The transverse-field Ising model on a tube of 3 stacked squares, at Γ = 4

With Pauli matrices on 12 sites, H = C − Γ Σ Xᵢ and C = Σ J ZᵢZⱼ over 20 bonds:
J = 2 on 5–6, 5–8, 6–7, 7–8
J = 1 on 1–2, 1–4, 2–3, 3–4, 9–10, 9–12, 10–11, 11–12
J = −1 on 1–5, 2–6, 3–7, 4–8, 5–9, 6–10, 7–11, 8–12
Bound the lowest energy E₀.

Bounds are rounded outwards (lower ones down, upper ones up), and the values g(b) are rounded down before they are summed. Errors come from the printed bounds.

C is least, −24, in 2 configurations, such as {1,3,5,7,9,11} down. So −24 − 12×4 = −72 ≤ E₀ ≤ −48, the energy with every X = 1. Give each site half of its bonds' energy, of size at most ½Σ|J|. Xᵢ anticommutes with that, so E₀ ≥ −8×√(4² + 1.5²) − 4×√(4² + 3²) ≥ −54.177.

No off-diagonal element is positive, so E₀ ≥ min Hψ/ψ over configurations, for any ψ > 0 (Barta). Take ψ = r^(C/2) with r = 0.8882. If flipping site i raises C by 2bᵢ, then Hψ/ψ = Σ g(bᵢ) with g(b) = −b/2 − 4×0.8882ᵇ, which is at least −4.964 at b = 6, −4.49 at 4, −4.303 at 3, −4.156 at 2, −4.053 at 1, −4 at 0, −4.004 at −1, −4.071 at −2, −4.209 at −3, −4.428 at −4, −5.147 at −6. The worst configuration at 8 of the 21 values of C:
C | configurations | down spins of the worst | Hψ/ψ
−24 | 2 | {1,3,5,7,9,11} | 4g(6) + 8g(3) ≥ −54.28
−18 | 16 | {1,3,5,7,9} | 3g(6) + g(4) + 5g(3) + 2g(1) + g(−3) ≥ −53.212
−16 | 20 | {1,3,5,7,9,10} | 2g(6) + 2g(4) + 4g(3) + 2g(1) + 2g(−1) ≥ −52.234
−6 | 352 | {1,3,5,6,7,9} | g(6) + 4g(3) + g(2) + 2g(1) + g(0) + g(−1) + g(−3) + g(−6) ≥ −51.798
0 | 696 | {1,3,9,11} | 4g(3) + 4g(1) + 2g(−2) + 2g(−6) ≥ −51.86
8 | 206 | {1,2,3,9} | g(3) + 3g(1) + 3g(−1) + g(−2) + g(−3) + 2g(−4) + g(−6) ≥ −50.757
18 | 16 | {1,5,6,7,8} | g(3) + 2g(−1) + 5g(−3) + g(−4) + 3g(−6) ≥ −53.225
24 | 2 | {5,6,7,8} | 8g(−3) + 4g(−6) ≥ −54.26
The other 13 values of C give at least −52.698, so Barta's bound is E₀ ≥ −54.28.

The eigenvector certifies −50.28537 ≤ E₀ ≤ −50.28536. It has mean X ≈ 0.94, and weight ≈ 0.016 on the 2 minima of C. Optimized Barta and Rayleigh bounds, with sizes counted after symmetry, and errors from that upper end relative to the 2.28536 that it gains below −48:
  log ψ ∝ C (1 parameter): −54.273 (174%) and −50.180 (4.6%)
  a weight per bond (3 parameters): −53.891 (158%) and −50.181 (4.6%)
  + ZᵢZⱼ at distance 2 (7 parameters): −51.177 (39%) and −50.2763 (0.40%)
  + all ZᵢZⱼ (10 parameters): −50.651 (16%) and −50.2834 (0.086%)
  + any function of each bᵢ (14 parameters): −50.449 (7.2%) and −50.28456 (0.035%)
Minimizing ⟨H⟩ subject only to ⟨O†O⟩ ≥ 0 needs no enumeration. It gives −50.441 (6.8%; 32 moments) with O spanned by 1 and single Paulis, −50.441 (6.8%; 62 moments) with bond ZZ too and −50.2940 (0.38%; 354 moments, 0.9 s) with all bond strings.

The two simple lower bounds at other fields, each retuned:
Γ | anticommutation ≥ | r | Barta ≥ | E₀ ≤
0.25 | −24.21 | 0.55 | −24.37 | −24.10
1 | −27.08 | 0.716 | −27.49 | −25.67
3 | −43.81 | 0.8583 | −43.98 | −39.46
10 | −122.66 | 0.9517 | −122.68 | −120.81